Closed-walk bounds for the Γ-matrix Kitaev model on a modulated hyperkagome lattice, K = (3, 2, 1)

Spins 3/2, each with five anticommuting Hermitian matrices Γ that square to 1, sit on an infinite hyperkagome lattice with a periodic pattern of couplings. Its 3D cell has six sites (A1, A2, B1 to B4), and B4(0,0,−1) is B4 shifted by (0,0,−1) cells. Each cell's twelve bonds form three symmetry classes:
class 1, K₁ = 3: A1–B2, A1–B4(0,0,−1), A2–B1, A2–B3 (making three-site paths)
class 2, K₂ = 2: A1–B1, A1–B3(−1,0,−1), A2–B2(0,−1,0), A2–B4 (making three-site paths)
class 3, K₃ = 1: B1–B2, B1–B4, B2–B3(0,1,0), B3–B4(1,0,0) (making chains)
A site uses a different Γ for each of its bonds in H = Σ K ΓᵢΓⱼ. Bound the ground-state energy per site, e, without assuming a flux sector.

Bounds are rounded outwards (lower ones down, upper ones up). Gaps come from the printed bounds.

Kitaev's mapping turns H into free Majorana fermions with conserved bond signs uᵢⱼ = −uⱼᵢ = ±1. For the best signs, e = −⟨|ε|⟩/2, averaged over the eigenvalues ε of Mᵢⱼ = iKuᵢⱼ. Row sums show |ε| ≤ 10. The moments μₙ = ⟨εⁿ⟩ count closed walks, and odd loops cancel against their reverses. Let w₁, w₂ be the mean product of iu around these loops, from −1 (π flux) to 1:
w₁: A1–B1–A2–B3–B4(1,0,0)–B1(1,0,0)–A1(1,0,0)–B3(0,0,−1)–A2(0,0,−1)–B4(0,0,−1), four decagons a cell
w₂: A2–B1–B2–B3(0,1,0)–B4(1,1,0)–A2(1,1,0)–B2(1,0,0)–B1(1,0,0)–B4(1,0,0)–B3, two decagons a cell
With ΣK² = 26 at A1 and 15 at B1,
  μ₂ = 56/3
  μ₄ = 620
  μ₆ = 70028/3
  μ₈ = 2813468/3
  μ₁₀ = 117703376/3 + 17280w₁ + 240w₂
  μ₁₂ = 1687316092 + 2903040w₁ + 40320w₂ + 3772424v
where −1 ≤ v ≤ 1 averages the 270 further loops a cell that 12 steps can trace.

Cauchy–Schwarz gives e ≥ −√μ₂/2 ≥ −2.1603. An even polynomial that touches t = |ε| from above at 2 and 6 uses more:
  10944 + 3760t² − 92t⁴ + t⁶ − 12288t = (t − 2)²(t − 6)²(76 + 16t + t²) ≥ 0.
Averaging gives 12288⟨|ε|⟩ ≤ 142300/3 for any flux. So e ≥ −35575/18432 > −1.9301.

For a trial sector, take u = 1 along each bond as listed, but −1 on A1–B2, B3–B4(1,0,0), A2(0,0,1)–B3(0,0,1) and B1(0,0,1)–B2(0,0,1), repeated by (1,1,1), (1,0,0) and (0,1,−1). Then w₁ = 1/2 and w₂ = 0, and this sector has μ₄ = 620 and μ₆ = 70028/3. Hölder's inequality gives e ≤ −√(μ₂³/μ₄)/2 ≤ −1.6194, and polynomials under |ε| of degree 8, 12 and 32 give −1.7334, −1.7666 and −1.8222. An uncertified band sum is −1.8325.

Any even polynomial above |ε| on [0, 10] bounds e from below once every loop is given its worst flux. A linear program picks one of each degree, and Sturm's theorem checks it. The last two columns describe the uncertified optimum, and like the gap they use the loop relations.
degree | loop types | e ≥ | with loop relations | relative gap to −1.8222 | touches at t | w₁, w₂
2 | 0 | −2.1603 | −2.1603 | 19% | 4.3 | –
4 | 0 | −2.0776 | −2.0776 | 14% | 3.9, 10.0 | –
6 | 0 | −1.9258 | −1.9258 | 5.7% | 2.2, 6.2 | –
8 | 0 | −1.9125 | −1.9125 | 5.0% | 2.0, 6.1, 10.0 | –
10 | 2 | −1.8706 | −1.8706 | 2.7% | 1.4, 4.8, 6.7 | 1, 1
12 | 72 | −1.8686 | −1.8677 | 2.5% | 1.3, 4.8, 6.6, 10.0 | 1, 0.33
14 | 394 | −1.8622 | −1.8573 | 1.9% | 1.1, 4.2, 5.9, 6.8 | 0.5, 0
The 2484 loop relations at degree 14 are among the linear inequalities that follow when two loops' signs fix that of a third.

The best lower bound is the table's entry for degree 14 with loop relations, from a separate polynomial that isn't printed. So −1.8573 ≤ e ≤ −1.8222. The 0.0351 between the bounds is too wide for this energy argument to fix the sign of w₁ or w₂.